Four spins coupled to two boson modes

X and Z are Pauli matrices, a string is a product of them, and a₁ and a₂ annihilate bosons. Enclose the lowest eigenvalue E₀ of
  (a) H = −2Z₂Z₃ − Z₂Z₄ − X₁ − 4X₂ − 4X₃ − X₄ + 4a₁†a₁ + (a₁ + a₁†)(Z₁ + 2Z₃ + 2Z₄) + 2a₂†a₂ + (a₂ + a₂†)(−Z₂ − Z₃ − Z₄)
  (b) H = −Z₂Z₃ − 2Z₂Z₄ − 2X₁ − 4X₂ − X₃ − 2X₄ + 2a₁†a₁ + (a₁ + a₁†)(2Z₁ + Z₃ + 2Z₄) + 2a₂†a₂ + (a₂ + a₂†)(Z₂ + Z₃ + 2Z₄)
  (c) H = Z₂Z₃ − 2Z₂Z₄ − 2X₁ − 3X₂ − X₃ − X₄ + a₁†a₁ + (a₁ + a₁†)(Z₁ + 2Z₃ + Z₄) + a₂†a₂ + (a₂ + a₂†)(2Z₂ + Z₃ + Z₄)
  (d) H = −2Z₂Z₃ + Z₂Z₄ − 2X₁ − 4X₂ − 3X₃ − 2X₄ + a₁†a₁ + (a₁ + a₁†)(2Z₁ + Z₃ + Z₄) + 4a₂†a₂ + (a₂ + a₂†)(Z₂ + Z₃ + 2Z₄)

Bounds are rounded outwards (lower ones down, upper ones up). Percentages come from the rounded numbers as printed.

(a) A mode of frequency ω that couples to a spin operator Q has ωa†a + (a + a†)Q = ω(a + Q/ω)†(a + Q/ω) − Q²/ω. The first term is nonnegative, and is dropped. Here Q²/ω is
  (Z₁ + 2Z₃ + 2Z₄)²/4 = 9/4 + Z₁Z₃ + Z₁Z₄ + 2Z₃Z₄, for a₁
  (−Z₂ − Z₃ − Z₄)²/2 = 3/2 + Z₂Z₃ + Z₂Z₄ + Z₃Z₄, for a₂
so H ≥ −15/4 + K, with K = −3Z₂Z₃ − 2Z₂Z₄ − X₁ − 4X₂ − 4X₃ − X₄ − Z₁Z₃ − Z₁Z₄ − 3Z₃Z₄. On any set of mutually anticommuting strings P, Σ⟨P⟩² ≤ 1, because the operator Σ⟨P⟩P has the mean Σ⟨P⟩² and squares to that same number. These inequalities can be added with weights. The weighted sets
  1 × {X₁, Z₁Z₃}
  2 × {Z₂Z₃, X₂}
  1 × {Z₂Z₃, X₃}
  1 × {X₄, Z₁Z₄}
  2 × {Z₂Z₄, X₂}
  3 × {X₃, Z₃Z₄}
add up to 3⟨Z₂Z₃⟩² + 2⟨Z₂Z₄⟩² + ⟨X₁⟩² + 4⟨X₂⟩² + 4⟨X₃⟩² + ⟨X₄⟩² + ⟨Z₁Z₃⟩² + ⟨Z₁Z₄⟩² + 3⟨Z₃Z₄⟩² ≤ 10. By Cauchy–Schwarz, with each squared coupling divided by its coefficient in that sum,
  ⟨K⟩² ≤ 10·(9/3 + 4/2 + 1 + 16/4 + 16/4 + 1 + 1 + 1 + 9/3) = 200,
so E₀ ≥ −15/4 − 10√2 ≥ −17.8922.

For an upper bound, give the spins (⟨Z⟩, ⟨X⟩) = (0.96, 0.28), (0.8, 0.6), (0.96, 0.28), (1, 0), so that ⟨Q⟩ is 4.88 for a₁ and −2.76 for a₂. A coherent state with a = −⟨Q⟩/ω adds −⟨Q⟩²/ω, and ⟨H⟩ = −2·0.8·0.96 − 0.8 − 0.28 − 4·0.6 − 4·0.28 − 0.25·23.8144 − 0.5·7.6176 = −15.8984.

Hence −17.8922 ≤ E₀ ≤ −15.8984, a gap of 13% of the trial energy's depth below the mean over all spin states with no bosons (at 0).

(b) Here Q²/ω is
  (2Z₁ + Z₃ + 2Z₄)²/2 = 9/2 + 2Z₁Z₃ + 4Z₁Z₄ + 2Z₃Z₄, for a₁
  (Z₂ + Z₃ + 2Z₄)²/2 = 3 + Z₂Z₃ + 2Z₂Z₄ + 2Z₃Z₄, for a₂
so H ≥ −15/2 + K, with K = −2Z₂Z₃ − 4Z₂Z₄ − 2X₁ − 4X₂ − X₃ − 2X₄ − 2Z₁Z₃ − 4Z₁Z₄ − 4Z₃Z₄. The weighted sets
  1 × {X₁, Z₁Z₃}
  1 × {Z₂Z₃, X₂}
  1 × {X₁, Z₁Z₄}
  1 × {X₄, Z₁Z₄}
  2 × {Z₂Z₄, X₂}
  1 × {X₃, Z₃Z₄}
  1 × {X₄, Z₃Z₄}
add up to ⟨Z₂Z₃⟩² + 2⟨Z₂Z₄⟩² + 2⟨X₁⟩² + 3⟨X₂⟩² + ⟨X₃⟩² + 2⟨X₄⟩² + ⟨Z₁Z₃⟩² + 2⟨Z₁Z₄⟩² + 2⟨Z₃Z₄⟩² ≤ 8. By Cauchy–Schwarz,
  ⟨K⟩² ≤ 8·(4 + 16/2 + 4/2 + 16/3 + 1 + 4/2 + 4 + 16/2 + 16/2) = 1016/3,
so E₀ ≥ −25.9029.

For an upper bound, give the spins (⟨Z⟩, ⟨X⟩) = (0.96, 0.28), (0.8, 0.6), (1, 0), (1, 0), so that ⟨Q⟩ is 4.92 for a₁ and 3.8 for a₂. Then ⟨H⟩ = −0.8 − 2·0.8 − 2·0.28 − 4·0.6 − 0.5·24.2064 − 0.5·14.44 = −24.6832.

Hence −25.9029 ≤ E₀ ≤ −24.6832, a gap of 4.9% of the trial energy's depth below the mean over all spin states with no bosons (at 0).

(c) Here Q²/ω is
  (Z₁ + 2Z₃ + Z₄)²/1 = 6 + 4Z₁Z₃ + 2Z₁Z₄ + 4Z₃Z₄, for a₁
  (2Z₂ + Z₃ + Z₄)²/1 = 6 + 4Z₂Z₃ + 4Z₂Z₄ + 2Z₃Z₄, for a₂
so H ≥ −12 + K, with K = −3Z₂Z₃ − 6Z₂Z₄ − 2X₁ − 3X₂ − X₃ − X₄ − 4Z₁Z₃ − 2Z₁Z₄ − 6Z₃Z₄. The weighted sets
  4 × {X₁, Z₁Z₃}
  3 × {Z₂Z₃, X₂}
  2 × {X₁, Z₁Z₄}
  6 × {Z₂Z₄, X₂}
  3 × {X₃, Z₃Z₄}
  3 × {X₄, Z₃Z₄}
add up to 3⟨Z₂Z₃⟩² + 6⟨Z₂Z₄⟩² + 6⟨X₁⟩² + 9⟨X₂⟩² + 3⟨X₃⟩² + 3⟨X₄⟩² + 4⟨Z₁Z₃⟩² + 2⟨Z₁Z₄⟩² + 6⟨Z₃Z₄⟩² ≤ 21. By Cauchy–Schwarz,
  ⟨K⟩² ≤ 21·(9/3 + 36/6 + 4/6 + 9/9 + 1/3 + 1/3 + 16/4 + 4/2 + 36/6) = 490,
so E₀ ≥ −12 − 7√10 ≥ −34.1360.

For an upper bound, give the spins (⟨Z⟩, ⟨X⟩) = (0.96, 0.28), (0.96, 0.28), (1, 0), (1, 0), so that ⟨Q⟩ is 3.96 for a₁ and 3.92 for a₂. Then ⟨H⟩ = 0.96 − 2·0.96 − 2·0.28 − 3·0.28 − 15.6816 − 15.3664 = −33.408.

Hence −34.1360 ≤ E₀ ≤ −33.408, a gap of 2.2% of the trial energy's depth below the mean over all spin states with no bosons (at 0).

(d) Here Q²/ω is
  (2Z₁ + Z₃ + Z₄)²/1 = 6 + 4Z₁Z₃ + 4Z₁Z₄ + 2Z₃Z₄, for a₁
  (Z₂ + Z₃ + 2Z₄)²/4 = 3/2 + (1/2)Z₂Z₃ + Z₂Z₄ + Z₃Z₄, for a₂
so H ≥ −15/2 + K, with K = −(5/2)Z₂Z₃ − 2X₁ − 4X₂ − 3X₃ − 2X₄ − 4Z₁Z₃ − 4Z₁Z₄ − 3Z₃Z₄. The weighted sets
  2 × {X₁, Z₁Z₃}
  2 × {X₃, Z₁Z₃}
  4 × {Z₂Z₃, X₂}
  1 × {X₁, Z₁Z₄}
  3 × {X₄, Z₁Z₄}
  3 × {X₃, Z₃Z₄}
add up to 4⟨Z₂Z₃⟩² + 3⟨X₁⟩² + 4⟨X₂⟩² + 5⟨X₃⟩² + 3⟨X₄⟩² + 4⟨Z₁Z₃⟩² + 4⟨Z₁Z₄⟩² + 3⟨Z₃Z₄⟩² ≤ 15. By Cauchy–Schwarz,
  ⟨K⟩² ≤ 15·((25/4)/4 + 4/3 + 16/4 + 9/5 + 4/3 + 16/4 + 16/4 + 9/3) = 5047/16,
so E₀ ≥ −25.2606.

For an upper bound, give the spins (⟨Z⟩, ⟨X⟩) = (1, 0), (0.6, 0.8), (0.96, 0.28), (0.96, 0.28), so that ⟨Q⟩ is 3.92 for a₁ and 3.48 for a₂. Then ⟨H⟩ = −2·0.6·0.96 + 0.6·0.96 − 4·0.8 − 3·0.28 − 2·0.28 − 15.3664 − 0.25·12.1104 = −23.57.

Hence −25.2606 ≤ E₀ ≤ −23.57, a gap of 7.2% of the trial energy's depth below the mean over all spin states with no bosons (at 0).